Ternary alloy on the simple cubic lattice: how to share the energy among clusters

The infinite simple cubic lattice consists of the integer points (x, y, z), with metric R² = x² + y² + z². Each site holds an atom X, Y or Z. An X or Y has the energy −μ, and a pair of them has V, labelled by its symmetry class and species. Z has no energy.

class | R² | example | pairs per site
1 | 1 | (0,0,0) to (1,0,0) | 3
3 | 3 | (0,0,0) to (1,1,1) | 4

Bound the ground-state energy per site, E₀, for (V₁_XX, V₁_YY, V₁_XY, V₃_XX, V₃_YY, V₃_XY, μ_X, μ_Y) = (3, 1, 1, −2, 3, 1, 4, 6), (−3, 2, 1, 2, 2, −1, 2, 8) and (3, 2, −1, 1, 1, 2, 13, 9).

With θ and P the fractions of sites and of ordered pairs that hold those species, the energy per site is E = 3V₁_XX P₁_XX + 3V₁_YY P₁_YY + 6V₁_XY P₁_XY + 4V₃_XX P₃_XX + 4V₃_YY P₃_YY + 8V₃_XY P₃_XY − μ_X θ_X − μ_Y θ_Y. If a cluster's energy ε averages to E over its symmetry images, then E₀ ≥ min ε. Equal shares divide each coefficient by the number of such terms in the cluster. Optimized shares, from a linear program, move weight between terms that are congruent under the lattice's symmetries. Consistent marginals also allow differences of congruent products that are not in H, which average to zero too. Every bound is checked exactly on all states. The clusters need not be nested, and a site's letter also stands for its value.

sites | cluster | terms in θ_X, θ_Y, P₁_XX, P₁_YY, P₁_XY, P₃_XX, P₃_YY, P₃_XY | states up to symmetry
4 | a (0,0,0), b (1,1,0), c (0,0,1), d (1,1,1) | 4, 4, 2, 2, 4, 2, 2, 4 | 27
6 | a (0,0,0), b (0,1,0), c (1,1,0), d (0,0,1), e (1,0,1), f (1,1,1) | 6, 6, 6, 6, 12, 3, 3, 6 | 92
8 | a (0,0,0), b (1,0,0), c (0,1,0), d (1,1,0), e (0,0,1), f (1,0,1), g (0,1,1), k (1,1,1) | 8, 8, 12, 12, 24, 4, 4, 8 | 267

The 4-site cluster can be checked by hand. The table below lists its states up to symmetry, with their sums of the terms in θ_X, θ_Y, P₁_XX, P₁_YY, P₁_XY, P₃_XX, P₃_YY, P₃_XY, and their energies.
For (3, 1, 1, −2, 3, 1, 4, 6), equal shares for (θ_X, θ_Y, P₁_XX, P₁_YY, P₁_XY, P₃_XX, P₃_YY, P₃_XY) are (−1, −3/2, 9/2, 3/2, 3/2, −4, 6, 2), which gives ε₁ ≥ −6.
For (−3, 2, 1, 2, 2, −1, 2, 8), equal shares are (−1/2, −2, −9/2, 3, 3/2, 4, 4, −2), which gives ε₂ ≥ −21/2.
For (3, 2, −1, 1, 1, 2, 13, 9), equal shares are (−13/4, −9/4, 9/2, 3, −3/2, 2, 2, 4), which gives ε₃ ≥ −10.

abcd | sums of its terms | 2ε₁ | 2ε₂ | 4ε₃
ZZZZ | 0, 0, 0, 0, 0, 0, 0, 0 | 0 | 0 | 0
ZZZX | 1, 0, 0, 0, 0, 0, 0, 0 | −2 | −1 | −13
ZZZY | 0, 1, 0, 0, 0, 0, 0, 0 | −3 | −4 | −9
ZZXX | 2, 0, 0, 0, 0, 0, 0, 0 | −4 | −2 | −26
ZZXY | 1, 1, 0, 0, 0, 0, 0, 0 | −5 | −5 | −22
ZZYY | 0, 2, 0, 0, 0, 0, 0, 0 | −6 | −8 | −18
ZXZX | 2, 0, 1, 0, 0, 0, 0, 0 | 5 | −11 | −8
ZXZY | 1, 1, 0, 0, 1, 0, 0, 0 | −2 | −2 | −28
ZXXZ | 2, 0, 0, 0, 0, 1, 0, 0 | −12 | 6 | −18
ZXXX | 3, 0, 1, 0, 0, 1, 0, 0 | −5 | −4 | −13
ZXXY | 2, 1, 0, 0, 1, 1, 0, 0 | −12 | 5 | −33
ZXYZ | 1, 1, 0, 0, 0, 0, 0, 1 | −1 | −9 | −6
ZXYX | 2, 1, 1, 0, 0, 0, 0, 1 | 6 | −19 | −1
ZXYY | 1, 2, 0, 0, 1, 0, 0, 1 | −1 | −10 | −21
ZYZY | 0, 2, 0, 1, 0, 0, 0, 0 | −3 | −2 | −6
ZYXX | 2, 1, 0, 0, 1, 0, 0, 1 | 0 | −7 | −25
ZYXY | 1, 2, 0, 1, 0, 0, 0, 1 | −1 | −7 | −3
ZYYZ | 0, 2, 0, 0, 0, 0, 1, 0 | 6 | 0 | −10
ZYYX | 1, 2, 0, 0, 1, 0, 1, 0 | 7 | 2 | −29
ZYYY | 0, 3, 0, 1, 0, 0, 1, 0 | 6 | 2 | −7
XXXX | 4, 0, 2, 0, 0, 2, 0, 0 | −6 | −6 | 0
XXXY | 3, 1, 1, 0, 1, 1, 0, 1 | −1 | −9 | −12
XXYY | 2, 2, 0, 0, 2, 0, 0, 2 | 4 | −12 | −24
XYXY | 2, 2, 1, 1, 0, 0, 0, 2 | 10 | −21 | 18
XYYX | 2, 2, 0, 0, 2, 1, 1, 0 | 0 | 12 | −40
XYYY | 1, 3, 0, 1, 1, 0, 1, 1 | 11 | 0 | −10
YYYY | 0, 4, 0, 2, 0, 0, 2, 0 | 18 | 12 | 4

For (3, 1, 1, −2, 3, 1, 4, 6), take species Y at (0,0,0); species Z at (0,1,0); otherwise species X, with periods (1,0,1), (1,0,−1), (0,2,0) (4-site cell). Its moments (θ_X, θ_Y, P₁_XX, P₁_YY, P₁_XY, P₃_XX, P₃_YY, P₃_XY) are (1/2, 1/4, 1/6, 0, 1/6, 1/2, 0, 0), so E₀ ≤ −5. The table gives a lowest state of each cluster under equal shares, and its lower bounds. Gaps, in brackets, are relative to the ordering energy (a uniformly random configuration’s energy minus this one’s), 5. Optimized shares and consistent marginals gain nothing on these clusters.

sites | lowest state | equal
4 | ZXXZ | −6 (20%)
6 | ZXZYXY | −5
8 | ZXXZYXXY | −5

So E₀ = −5.

For (−3, 2, 1, 2, 2, −1, 2, 8), take species Y where z ≡ 0 mod 2; otherwise species X (2-site cell). Its moments are (1/2, 1/2, 1/3, 1/3, 1/6, 0, 0, 1/2), so E₀ ≤ −9. Gaps, in brackets, are relative to the ordering energy, −19/9 + 9 = 62/9. Optimized shares and consistent marginals gain nothing on these clusters.

sites | lowest state | equal
4 | XYXY | −21/2 (22%)
6 | XXXYYY | −9
8 | XXXXYYYY | −9

So E₀ = −9.

For (3, 2, −1, 1, 1, 2, 13, 9), take species Y at (0,0,0), (1,1,1); species X at (1,0,0), (0,1,0), (0,0,1); otherwise species Z, with periods (2,0,0), (0,2,0), (0,0,2) (8-site cell). Its moments are (3/8, 1/4, 0, 0, 1/8, 0, 1/4, 0), so E₀ ≤ −55/8. Gaps, in brackets, are relative to the ordering energy, −11/3 + 55/8 = 77/24. Optimized shares and consistent marginals gain nothing on these clusters.

sites | lowest state | equal
4 | XYYX | −10 (97%)
6 | ZXZYXY | −7 (3.9%)
8 | ZXXYYZZX | −55/8

So E₀ = −55/8.

The linear programs for the two largest clusters took 0.05 s on 6 sites and 0.09 s on 8 sites.